Building a superpotential for a sum of two powers, one function at a time

In the continuum in three dimensions, H = −∇² + V(r) (ħ = 1, mass ½), with V(r) = r² − 15/√r. Bound the lowest level E with ℓ = 0 and with ℓ = 1 by factorizing H. Errors are relative to the kinetic energy.

Bounds are rounded outwards (lower ones down, upper ones up). Errors come from the printed numbers, unless stated otherwise.

For ℓ = 0 and any φ(r), let A = d/dr − 1/r + φ. On reduced radial functions H = A†A + L, where L = V + φ′ + 2φ/r − φ², so E ≥ inf L (Barta), as A†A ≥ 0. If the solution of Au = 0 has a finite norm and energy, it gives the upper bound ⟨L⟩. Maximizing inf L is a convex problem. Of 34 candidate terms, each step adds the one that does best and can be rounded and proved in interval arithmetic, with near ties going to the shorter formula. A few of the others, picked by rank, are compared with it, using unrounded and uncertified optima. The tables give each step's bounds, L at a few radii, and the time to round and prove the lower bound. Errors are measured from the middle of the node count's interval.

1. Alone, √(0.5 + r) leaves an error of 9.8%. Using a constant instead would make it 2.8 times as large, and using 1/(2 + r) instead would make it 4.6 times as large. With φ = 2.38√(0.5 + r), L = −15/√r − 2.8322 − 5.6644r + r² + 4.76√(0.5 + r)/r + 1.19/√(0.5 + r) ≥ −16.34, tightest at r ≈ 0.27 and 2.2. Here u = r exp(−119(0.5 + r)^(3/2)/75).
2. Adding r e^(−r²) removes 57% of the error. That gain would be 91% as large with r e^(−r), 36% with 1/(2 + r) and under 1% with 1/r. With φ = 2.2√(0.5 + r) + 0.6r e^(−r²), L = −15/√r − 2.42 − 4.84r + r² + 4.4√(0.5 + r)/r + 1.1/√(0.5 + r) − 2.64r√(0.5 + r)e^(−r²) + 1.8e^(−r²) − 1.2r²e^(−r²) − 0.36r²e^(−2r²) ≥ −16.01, tightest at r ≈ 0.24 and 0.92. Here u = r exp(0.3e^(−r²) − 22(0.5 + r)^(3/2)/15).
3. Adding r/√(0.04 + r²) removes 36% of the error. That gain would be 70% as large with r/(0.25 + r²), 6.1% with 1/(2 + r) and under 1% with 1/r. With φ = 1.6√(0.5 + r) + 0.7r e^(−r²) + 0.54r/√(0.04 + r²), φ′ = 0.8/√(0.5 + r) + 0.7(1 − 2r²)e^(−r²) + 2.7/(1 + 25r²)^(3/2) and L ≥ −15.92, tightest at r ≈ 0.66.
4. Adding r/(1 + r²) removes 85% of the error. That gain would be 99% as large with r e^(−5r). With φ = 1.42√(0.5 + r) − 0.63r e^(−r²) + 0.686r/√(0.04 + r²) + 1.443r/(1 + r²), φ′ = 0.71/√(0.5 + r) + 0.63(2r² − 1)e^(−r²) + 3.43/(1 + 25r²)^(3/2) − 1.443(1 + r)(r − 1)/(1 + r²)² and L ≥ −15.783, tightest at r ≈ 0.13 and 0.36.

A validated node count gives −15.758815 < E < −15.758814, with a kinetic energy near 5.95.
step | lower | error | upper | error | L(0.08) | L(0.28) | L(0.53) | L(0.88) | L(2) | time
1 | −16.34 | 9.8% | −15.7489 | 0.17% | −9.44 | −16.33 | −15.87 | −15.67 | −16.25 | 10 ms
2 | −16.01 | 4.2% | −15.7501 | 0.15% | −10.88 | −15.97 | −15.82 | −16.00 | −14.74 | 30 ms
3 | −15.92 | 2.7% | −15.747 | 0.20% | −14.44 | −15.90 | −15.90 | −15.81 | −12.66 | 50 ms
4 | −15.783 | 0.41% | −15.75841 | 0.0068% | −15.493 | −15.779 | −15.781 | −15.778 | −14.889 | 0.1 s

Refitting without one term multiplies the final unrounded error by ∞ (√(0.5 + r)), 3.5 (r e^(−r²)), 10 (r/√(0.04 + r²)) and 6.6 (r/(1 + r²)). At step 4 the dual optimum (uncertified), the lowest-energy distribution that these terms can't rule out, puts probabilities 0.086, 0.324, 0.420 and 0.170 at r ≈ 0.127, 0.362, 0.612 and 1.11. Its ⟨r⟩ ≈ 0.574 and ⟨V⟩ ≈ −21.8 compare with the true 0.577 and −21.7.

For ℓ = 1, L = V + φ′ + 4φ/r − φ².

1. Alone, √(0.2 + r) leaves an error of 0.69%. Using a constant instead would make it 28 times as large, and using 1/(5 + r) instead would make it 38 times as large. With φ = 2.011√(0.2 + r), L = −15/√r − 0.8088242 − 4.044121r + r² + 8.044√(0.2 + r)/r + 1.0055/√(0.2 + r) ≥ −9.134, tightest at r ≈ 0.50 and 1.2. Here u = r² exp(−2011(0.2 + r)^(3/2)/1500).
2. Adding r e^(−0.25r²) removes 14% of the error. That gain would be 43% as large with r e^(−0.5r). With φ = 2.06√(0.2 + r) − 0.068r e^(−0.25r²), L = −15/√r − 0.84872 − 4.2436r + r² + 8.24√(0.2 + r)/r + 1.03/√(0.2 + r) + 0.28016r√(0.2 + r)e^(−0.25r²) − 0.34e^(−0.25r²) + 0.034r²e^(−0.25r²) − 0.004624r²e^(−0.5r²) ≥ −9.129, tightest at r ≈ 0.63. Here u = r² exp(−103(0.2 + r)^(3/2)/75 − 0.136e^(−0.25r²)).
3. Adding r e^(−0.5r) removes 77% of the error. That gain would be 74% as large with e^(−2r). With φ = 1.82√(0.2 + r) − 0.57r e^(−0.25r²) + 1.0856r e^(−0.5r), φ′ = 0.91/√(0.2 + r) + 0.285(r² − 2)e^(−0.25r²) + 0.5428(2 − r)e^(−0.5r) and L ≥ −9.1057, tightest at r ≈ 0.44, 1.1 and 1.9.

A validated node count gives −9.0986587 < E < −9.0986586, with a kinetic energy near 5.14.
step | lower | error | upper | error | L(0.3) | L(0.65) | L(1) | L(1.5) | L(2) | time
1 | −9.134 | 0.69% | −9.0976 | 0.021% | −8.936 | −9.120 | −9.123 | −9.109 | −8.860 | 20 ms
2 | −9.129 | 0.59% | −9.09791 | 0.015% | −8.811 | −9.129 | −9.128 | −9.100 | −8.909 | 30 ms
3 | −9.1057 | 0.14% | −9.098612 | 0.00091% | −9.0400 | −9.0978 | −9.1054 | −9.0998 | −9.1050 | 60 ms

At step 3 the dual optimum (uncertified), the lowest-energy distribution that these terms can't rule out, puts probabilities 0.14, 0.77 and 0.09 at r ≈ 0.437, 1.05 and 1.96. Its ⟨r⟩ ≈ 1.05 and ⟨V⟩ ≈ −14.2 compare with the true 1.05 and −14.2.

These factorizations alone put the excitation energy between 6.652 and 6.685.